Relaxation rate of a facilitated spin chain with a softened constraint

In equilibrium the sites of an infinite chain independently hold 0 or 1, with probabilities 1/2 and 1/2. Site i is redrawn at rate 1 if at least one of the sets {i − 1, i + 2} and {i − 1, i + 3} holds only 1's, and at rate 1/20 otherwise. Bound the generator's gap Δ.

All bounds are rounded outwards (lower ones down, upper ones up). The percentage width comes from the printed bounds, as does the percentage after “at least”, which is rounded down.

Minus the generator is H = Σhᵢ, where hᵢ = g(1 − average over site i), and the rate g depends on the context, which is written with a dot for that site. Comparison with independent sites gives Δ ≥ 1/20.

On 2 free sites (in parentheses) between fixed ones, the nonzero blocks of H are
0(00,01,10,11)000 (and 2 more with this spectrum): [[2,−1,−1,0], [−1,2,0,−1], [−1,0,2,−1], [0,−1,−1,2]]/40, eigenvalues 0, 1/20 (×2), 1/10
0(00,01,10,11)001 (and 6 more with this spectrum): [[2,−1,−1,0], [−1,2,0,−1], [−1,0,21,−20], [0,−1,−20,21]]/40, characteristic polynomial x(20x − 1)(800x² − 880x + 61), eigenvalues 0, 1/20, (22 − √362)/40, (22 + √362)/40
1(00,01,10,11)010 (and 4 more with this spectrum): [[21,−1,−20,0], [−1,21,0,−20], [−20,0,40,−20], [0,−20,−20,40]]/40, characteristic polynomial x(x − 1)(40x² − 82x + 23), eigenvalues 0, (41 − √761)/40, 1, (41 + √761)/40
1(00,01,10,11)100: [[21,−1,−20,0], [−1,21,0,−20], [−20,0,21,−1], [0,−20,−1,21]]/40, eigenvalues 0, 1/20, 1, 21/20

On 3 free sites, the slowest blocks of H are
0(000,001,010,011,100,101,110,111)000: [[3,−1,−1,0,−1,0,0,0], [−1,3,0,−1,0,−1,0,0], [−1,0,3,−1,0,0,−1,0], [0,−1,−1,3,0,0,0,−1], [−1,0,0,0,3,−1,−1,0], [0,−1,0,0,−1,3,0,−1], [0,0,−1,0,−1,0,3,−1], [0,0,0,−1,0,−1,−1,3]]/40, eigenvalues 0, 1/20 (×3), 1/10 (×3), 3/20
0(000,001,010,011,100,101,110,111)001 (and 2 more with this spectrum): [[3,−1,−1,0,−1,0,0,0], [−1,3,0,−1,0,−1,0,0], [−1,0,22,−20,0,0,−1,0], [0,−1,−20,22,0,0,0,−1], [−1,0,0,0,3,−1,−1,0], [0,−1,0,0,−1,3,0,−1], [0,0,−1,0,−1,0,22,−20], [0,0,0,−1,0,−1,−20,22]]/40, characteristic polynomial x(20x − 1)²(10x − 1)(800x² − 880x + 61)(800x² − 960x + 107), eigenvalues 0, 1/20 (×2), (22 − √362)/40, 1/10, (24 − √362)/40, …

Upper bounds. A test function Σₓe^(ikx)uₓ gives Δ ≤ f/S, its Dirichlet form over its variance, per site. Below, [w] is 1 where the string w occurs and 0 elsewhere. For u = [0000] at k = 0, f sums probability × rate × |change|² over one direction of each move that contributes: 000(1→0)000 1/128 × 1/40 × 16; 000(1→0)001 1/128 × 1/40 × 9; 000(1→0)01 1/64 × 1/40 × 4; 000(1→0)1 1/32 × 1/40 × 1; 100(1→0)000 1/128 × 1/40 × 9; 100(1→0)001 1/128 × 1/40 × 4; 100(1→0)01 1/64 × 1/40 × 1; 10(1→0)000 1/64 × 1/40 × 4; 10(1→0)001 1/64 × 1/40 × 1; 1(1→0)000 1/32 × 1/40 × 1. S is the Fourier sum of the covariances at all distances. The best few distinct bounds from each length of string, with k the best multiple of π/2 or π/3 for each u:
u | mean | covariance at distance 0, 1, … | k | S | f | Δ ≤
[0] | 1/2 | 1/4 | 0 | 1/4 | 13/128 | 13/32
[00] | 1/4 | 3/16, 1/16 | 0 | 5/16 | 81/1280 | 81/400
[10] | 1/4 | 3/16, −1/16 | π | 5/16 | 309/1280 | 309/400
[000] | 1/8 | 7/64, 3/64, 1/64 | 0 | 15/64 | 41/1280 | 41/300
[001] | 1/8 | 7/64, −1/64, −1/64 | π/2 | 9/64 | 13/320 | 13/45
[0000] | 1/16 | 15/256, 7/256, 3/256, 1/256 | 0 | 37/256 | 33/2560 | 33/370
[00000] | 1/32 | 31/1024, 15/1024, 7/1024, 3/1024, … | 0 | 83/1024 | 89/10240 | 89/830
[000001] | 1/64 | 63/4096, −1/4096, −1/4096, −1/4096, … | 0 | 53/4096 | 13/8192 | 13/106
Optimizing u on 2, 3, 7, 9 sites (2, 4, 64, 256 parameters, 0.7 s) gives Δ ≤ 0.200, 0.132, 0.08279, 0.08279 at k = 0.

Lower bounds. Let εₘ be the least nonzero level of m consecutive terms with the worst fixed boundary. Terms more than 3 apart commute, so their products are ≥ 0, and ‖h‖ ≤ 1. Squaring the block and adding its translates, as Knabe did, then gives Δ ≥ (mεₘ − 3²)/(m − 3), which no length below makes positive. More flexibly, a semidefinite program makes Σᵢⱼhᵢhⱼ/(m − |i − j|) − γΣhᵢ/m + Y⊗1 − 1⊗Y ≥ 0 on the block, where Y acts on the excited states of m − 1 terms, within each class of strings that they connect. Over all translates Y cancels and only distant products are missing, so H² ≥ γH and Δ ≥ γ.
m | largest matrix | εₘ ≥ | that boundary | unknowns in Y | γ | seconds
4 | 16 | 1/20 | 0…000 | 448 | 0.0793 | 0.2
5 | 32 | 1/20 | 0…000 | 1920 | 0.08238 | 2
6 | 64 | 1/20 | 0…000 | – | not run | 0.04
7 | 128 | 0.049999 | 0…000 | – | not run | 0.2
8 | 256 | 0.049999 | 0…000 | – | not run | 0.8

What mattered at m = 5. Each version of that inequality is limited by a worst block state (uncertified), whose products at distance 0, 1, … add up to about the best γ, in units of its energy. With Y = 0 it has 2, 11, 59, 10, 18% of its energy on successive terms (averaged over degenerate states), whereas Y forces equal shares.
version | % of its energy in the leading contexts | products by distance | γ
Y = 0 | 1·110: 29, 1·011: 12, 1·010: 10, 0·100: 10, the rest: 39 | 0.625, −0.315, −0.388, 0.037, 0.003 | none
no products beyond distance 3 | 0·000: 30, 0·001: 25, 1·000: 12, 0·011: 9, the rest: 24 | 0.0862, −0.0094, 0.0053, −0.0015 | 0.0805
full | 0·000: 34, 0·001: 24, 1·000: 10, 0·010: 9, the rest: 23 | 0.0851, −0.0083, 0.0058, −0.0017, 0.0014 | 0.08238

So 0.08238 ≤ Δ ≤ 0.08279, a width of 0.50% of the upper bound. The level ε₈ ≤ 0.050001, with 50, ≈0, ≈0, ≈0, ≈0, ≈0, 25, 25% of its energy on successive terms (averaged over its degenerate states), lies at least 39% below Δ: the ends put it inside the bulk gap.